A one-dimensional complex A₄B with contact forces

The real line holds four bosons A of mass 1 and charge −1 and one particle B of mass 1 and charge 6. H = Σpᵢ²/2mᵢ + Σgᵢⱼδ(xᵢ − xⱼ) over ten pairs (ħ = 1), with the charges' products g(AA) = 1 and g(AB) = −6. Is A₄B stable, and where is the bottom E of its spectrum?

Decimal bounds, including those on the margin of stability, are rounded outwards (lower ones down, upper ones up). Percentages come from the printed bounds.

A pair of reduced mass μ has the cusp exp(−κ|x|), with κ = −μg: κ(AA) = −1 × 1/2 = −1/2 and κ(AB) = 6 × 1/2 = 3. So AB is bound at −½ × 3 × 6 = −9.

Hall–Post: the internal kinetic energy is the sum of the pairs' relative ones with weights (mᵢ + mⱼ)/5, and each weight divides that pair's energy. Dropping the AA repulsion leaves E ≥ −4 × 9/(2/5) = −90.

Barta: E is at least the least Hψ/ψ of any positive ψ. The product ψ of the ten cusps cancels every δ, and decays in each gap at the rate a = Σκ of the pairs spanning it. With vᵢ = −∂ᵢ ln ψ/mᵢ, the three orderings up to reflection have
ordering | a | v | Hψ/ψ = −Σ½mv² | probability
AAAAB | 3/2, 4, 15/2, 12 | −3/2, −5/2, −7/2, −9/2, 12 | −9/8 − 25/8 − 49/8 − 81/8 − 72 = −185/2 | 2/33
AAABA | 3/2, 4, 15/2, 3/2 | −3/2, −5/2, −7/2, 6, 3/2 | −9/8 − 25/8 − 49/8 − 18 − 9/8 = −59/2 | 16/33
AABAA | 3/2, 4, 4, 3/2 | −3/2, −5/2, 0, 5/2, 3/2 | −9/8 − 25/8 − 25/8 − 9/8 = −17/2 | 5/11
The least value, in AAAAB, proves E ≥ −185/2 = −92.5000. The probabilities go as 1/Πa, halved for AABAA with no separate mirror image, and averaging gives E ≤ −523/22 ≤ −23.7727.

The v need not be a gradient. Squaring ∂ᵢ + mᵢvᵢ proves E ≥ −max Σ½mv² whenever the separation speeds of two neighbours, before and after their exchange, add up to at least −2g: −2 for AA and 12 for AB. The optimum rounds to this, with v reversed and negated in mirror images.
ordering | v | Σ½mv²
AAAAB | −0.26, −1.26, −2.26, −3.26, 7.05 | 33.54645
AAABA | −1.91, −2.91, −3.91, 3.53, 5.22 | 33.5568
AABAA | −3.56, −4.56, 0, 4.56, 3.56 | 33.4672
In AAABA, for instance, AA has 2 × (−1) = −2, AB has 7.44 + 4.56 = 12 with AABAA and BA has 1.69 + 10.31 = 12 with AAAAB. Hence E ≥ −33.5568.

For an upper bound, let the rate in a gap depend freely on the two groups that it separates: a = 3 for A–A₃B, 9.3 for B–A₄, 5.8 for A₂–A₂B and 7.9 for AB–A₃.
ordering | probability | v | Σ½mv² | contacts Σga
AAAAB | 0.1610 | −3, −2.8, −2.1, −1.4, 9.3 | 54.85 | 3 + 5.8 + 7.9 − 55.8 = −39.1
AAABA | 0.4991 | −3, −2.8, −2.1, 4.9, 3 | 27.13 | 3 + 5.8 − 47.4 − 18 = −56.6
AABAA | 0.3399 | −3, −2.8, 0, 2.8, 3 | 16.84 | 3 − 34.8 − 34.8 + 3 = −63.6
The unrounded entries give E ≤ −28.0665, and sums of 3, 8 and 24 such functions, with identical particles told apart and then symmetrized, give −29.1965, −29.4436 and −29.6132 (14 s).

Against E ≤ −29.6132, relative gaps are 204% for Hall–Post, 212% for Barta and 13% for the unrounded v, whose bound is −33.5323 (10 ms). Dropping the AA repulsion lowers that to −42.019. Uncertified, the optimum's multipliers (and the trial state) give probability 0.439 (0.487) to AAABA, 0.236 (0.304) to AABAA and 0.325 (0.209) to AAAAB, while ⟨δ⟩ is 1.08 (1.43) for AA and 3.06 (2.83) for AB.

The same bound on the fragments gives thresholds of at least −26.1034 for A + A₃B, at least −17.8769 for A₂ + A₂B, −9 for AB + A₃ and 0 for B + A₄. So A₄B is stable, by at least 3.5098, or about 12% of |E|.